Entropy of a four-state model with anisotropic exclusions on the square lattice

Each site of the infinite square lattice is in one of the states a, b, c, d. Neighbours along x may not form the pair dd, and neighbours along y may not form the pairs bd, cc, cd or dd, in either order. All allowed configurations have weight 1. Bound κ = lim Z^(1/N), where Z sums these weights on a rectangle of N sites with free boundaries. The entropy per site is ln κ.

Bounds are rounded outwards (lower ones down, upper ones up). Gaps and percentages come from the printed numbers.

Let λₙ and μₙ be the growth factors of Z per row on an open strip and on a cylinder, with rows of n sites along x. Building Z column by column instead uses a matrix S that is symmetric, because the weights are mirror symmetric. Rayleigh's principle for S, with half of a strip as trial vector, gives κ^(n−m) ≥ λₙ/λₘ for odd m < n, and tr Sⁿ gives κⁿ ≤ μₙ for even n (Calkin–Wilf).

Each growth factor is the top eigenvalue of a transfer matrix T. Rows equivalent under spatial symmetry form one class. Entry (i, j) sums the weights of all rows of class j that can follow one of class i. Rows that are forbidden, or that nothing can follow, are left out.

Strip of 1, on a, b, c, d: T = [1 1 1 1; 1 1 1 0; 1 1 0 0; 1 0 0 0] has the characteristic factor x³ − 3x² + 1, so λ₁ ≈ 2.8794.
Strip of 2, on aa, ab, ac, ad, bb, bc, bd, cc, cd: T = [1 2 2 2 1 2 2 1 2; 1 2 2 1 1 2 1 1 1; 1 2 1 1 1 1 1 0 0; 1 1 1 1 0 0 0 0 0; 1 2 2 0 1 2 0 1 0; 1 2 1 0 1 1 0 0 0; 1 1 1 0 0 0 0 0 0; 1 2 0 0 1 0 0 0 0; 1 1 0 0 0 0 0 0 0] maps (26, 23, 17, 9, 20, 15, 8, 11, 6) to (213, 190, 141, 75, 167, 124, 66, 92, 49), so 49/6 ≤ λ₂ ≤ 92/11. Numerically, λ₂ ≈ 8.2686. Closing it changes nothing, so μ₂ = λ₂.
Cylinder of 3, on aaa, aab, aac, aad, abb, abc, abd, acc, acd, bbb, bbc, bbd, bcc, bcd, ccc, ccd: T = [1 3 3 3 3 6 6 3 6 1 3 3 3 6 1 3; 1 3 3 2 3 6 4 3 4 1 3 2 3 4 1 2; 1 3 2 2 3 4 4 1 2 1 2 2 1 2 0 0; 1 2 2 2 1 2 2 1 2 0 0 0 0 0 0 0; 1 3 3 1 3 6 2 3 2 1 3 1 3 2 1 1; 1 3 2 1 3 4 2 1 1 1 2 1 1 1 0 0; 1 2 2 1 1 2 1 1 1 0 0 0 0 0 0 0; 1 3 1 1 3 2 2 0 0 1 1 1 0 0 0 0; 1 2 1 1 1 1 1 0 0 0 0 0 0 0 0 0; 1 3 3 0 3 6 0 3 0 1 3 0 3 0 1 0; 1 3 2 0 3 4 0 1 0 1 2 0 1 0 0 0; 1 2 2 0 1 2 0 1 0 0 0 0 0 0 0 0; 1 3 1 0 3 2 0 0 0 1 1 0 0 0 0 0; 1 2 1 0 1 1 0 0 0 0 0 0 0 0 0 0; 1 3 0 0 3 0 0 0 0 1 0 0 0 0 0 0; 1 2 0 0 1 0 0 0 0 0 0 0 0 0 0 0] maps (39, 35, 26, 14, 31, 23, 12, 17, 9, 28, 20, 11, 15, 8, 11, 6) to (915, 826, 613, 325, 737, 547, 290, 406, 215, 648, 481, 255, 357, 189, 265, 140), so 648/28 ≤ μ₃ ≤ 290/12. Numerically, μ₃ ≈ 23.687.

Each eigenvalue lies between a Rayleigh quotient and the largest ratio (Tv)ᵢ/vᵢ of a positive vector (Collatz–Wielandt), and what follows uses those enclosures unrounded, or the exact values. The table takes the best m, and gives the least gap so far in ln κ over the entropy, Δ ≈ 1.06 per site. The time at n = 5 includes finding μ₅.
n | m | κ ≥ | κ ≤ | gap/Δ | time
2 | 1 | 2.8716 | 2.8756 | 0.13% | <0.01 s
3 | 1 | 2.8718 | – | 0.12% | <0.01 s
4 | 3 | 2.8720335 | 2.8720389 | 0.00018% | <0.01 s
5 | 3 | 2.8720339 | – | 0.00016% | 0.02 s
6 | 5 | 2.872034398 | 2.872034410 | 3.9×10⁻⁷% | 0.06 s

Parity matters here: λ₃/λ₂ = 2.872052 exceeds κ and μ₃^(1/3) = 2.87192 is below κ. In ln κ, the row n = 4 lies 2.9×10⁻⁵% of Δ below the best lower bound and 0.00015% above the best upper one, whereas the naive λ₄^(1/4) = 2.8738 lies 0.058% above the upper. Strips and cylinders with rows along y give 2.8688 ≤ κ ≤ 2.8729 up to n = 6.

Altogether 1.0550206281 ≤ ln κ ≤ 1.0550206324. Averaging each interaction independently, like Pauling, gives κ ≈ 4 × 15/16 × 5/8 = 2.3438, whose logarithm lies 19% of Δ below the lower bound.